Lowest level of a polyomino of 13 squares with free and repulsive walls

· A B · ·
· C D E F
G H I J ·
K L M · ·

In the union of these 13 unit squares, a particle has the energy ∫|∇ψ|² + ∮αψ², so that ∂ψ/∂n + αψ = 0 on the boundary. Here α = 0.5 along the left of AC and the right of B; and α = 0 (free, or Neumann) on every other wall. Bound the lowest eigenvalue λ, in the continuum. Also bound s = ∫ψ² over the walls with α = 0.5, for the normalized ground state.

Bounds are rounded outwards (lower ones down, upper ones up). Gaps and the bounds on s come from the printed numbers.

A constant ψ gives λ ≤ (0.5×3)/13 = 3/26. Along a straight run of squares, the energy per unit probability is at least the lowest level of an interval with the same length and end coefficients.

direction | runs | length | α at the ends | level ≥
along x | AB | 2 | 0.5, 0.5 | 0.4267
along x | CDEF | 4 | 0, 0.5 | 0.0724
along x | GHIJ | 4 | 0, 0 | 0
along x | KLM | 3 | 0, 0 | 0
along y | ACHL, BDIM | 4 | 0, 0 | 0
along y | EJ, GK | 2 | 0, 0 | 0
along y | F | 1 | 0, 0 | 0

No square's two runs are cheaper than G's, so slicing gives only λ ≥ 0.

From above, try a piecewise bilinear ψ with these corner values:

 ·  8 11  9  ·  ·
 ·  9 12 13 17 18
17 14 15 16 17 18
17 17 17 17 17  ·
18 18 18 18  ·  ·

Summed over A to M, ∫|∇ψ|² = (60 + 48 + 124 + 60 + 60 + 6 + 36 + 40 + 16 + 4 + 6 + 6 + 6)/6 = 236/3 and ∫ψ² = (3630 + 4578 + 5686 + 7086 + 8958 + 11028 + 9522 + 8950 + 9514 + 10102 + 11028 + 11028 + 11028)/36 = 56069/18. The integral of ψ² is 329 where α = 0.5. So λ ≤ 4377/56069 ≤ 0.07807.

Hersch's method gives each shared edge its own number p, and adds p∫ψ² over that edge to the energy on one side and −p∫ψ² on the other, which changes nothing in total. Each square then separates into intervals with these Robin coefficients at their ends (α at walls), and λ is at least the lowest square's level. The table gives each interval's two coefficients and its ground state, with rounded constants and coordinates measured within the square, and adds up the exact levels, each rounded down.

square | x ends: ground state | y ends: ground state | level ≥
A | (0.5, −0.112): cos(0.542x − 0.75) | (−0.21, 0): cosh(0.475(1−y)) | 0.2933 − 0.2256 = 0.0677
B | (0.112, 0.5): cos(0.742x − 0.15) | (−0.418, 0): cosh(0.695(1−y)) | 0.5511 − 0.4833 = 0.0678
C | (0.5, −0.076): cos(0.581x − 0.71) | (−0.384, 0.21): cosh(0.520(1−y) + 0.43) | 0.3372 − 0.2701 = 0.0671
D | (0.076, −0.199): cosh(0.379x + 0.20) | (−0.131, 0.418): cos(0.460y + 0.28) | −0.1440 + 0.2116 = 0.0676
E | (0.199, −0.069): cos(0.334x − 0.54) | (−0.043, 0): cosh(0.209(1−y)) | 0.1114 − 0.0437 = 0.0677
F | (0.069, 0): cos(0.260(1−x)) | (0, 0): 1 | 0.0674
G | (0, 0.13): cos(0.353x) | (−0.056, 0): cosh(0.239(1−y)) | 0.1245 − 0.0571 = 0.0674
H | (−0.13, −0.055): cosh(0.435(1−x) − 0.13) | (−0.072, 0.384): cos(0.507y + 0.14) | −0.1894 + 0.2571 = 0.0677
I | (0.055, −0.025): cos(0.168x − 0.32) | (−0.08, 0.131): cos(0.200y + 0.38) | 0.0283 + 0.0398 = 0.0681
J | (0.025, 0): cos(0.157(1−x)) | (0, 0.043): cos(0.206y) | 0.0247 + 0.0423 = 0.0670
K | (0, 0.013): cos(0.114x) | (0, 0.056): cos(0.234y) | 0.0129 + 0.0549 = 0.0678
L | (−0.013, 0.01): cosh(0.0560(1−x) + 0.18) | (0, 0.072): cos(0.265y) | −0.0032 + 0.0703 = 0.0671
M | (−0.01, 0): cosh(0.100(1−x)) | (0, 0.08): cos(0.279y) | −0.0101 + 0.0779 = 0.0678

Hence λ ≥ 0.0670, set by J. Subdividing tightens this. Each row below uses the optimal p on its grid for the lower bound, and Rayleigh–Ritz with piecewise biquadratic functions for the upper one. Graded parts grow as 1:3:5:… from both ends.

parts per side | numbers p | functions | lower | upper | gap/upper | time
1 | 17 | 71 | 0.0676 | 0.0727 | 7.0% | 8 ms
2 equal | 86 | 245 | 0.0698 | 0.0721 | 3.2% | 20 ms
4 graded | 380 | 905 | 0.07105 | 0.07168 | 0.88% | 40 ms
8 graded | 1592 | 3473 | 0.07144 | 0.07162 | 0.25% | 0.1 s
16 graded | 6512 | 13601 | 0.071560 | 0.071603 | 0.060% | 0.5 s

If α = 0.5 is changed to β, the old ground state shows that the new level is at most 0.071603 + (β − 0.5)s.

β | lower | upper | hence
0.25 | 0.044290 | 0.044317 | s ≤ 0.110
0.45 | 0.066964 | 0.067029 | s ≤ 0.0928
0.55 | 0.075754 | 0.075841 | s ≥ 0.0830
0.75 | 0.08992 | 0.09006 | s ≥ 0.0732

The best biquadratic trial state has s = 0.0880, with 66.0% along the left of AC and 34.0% along the right of B.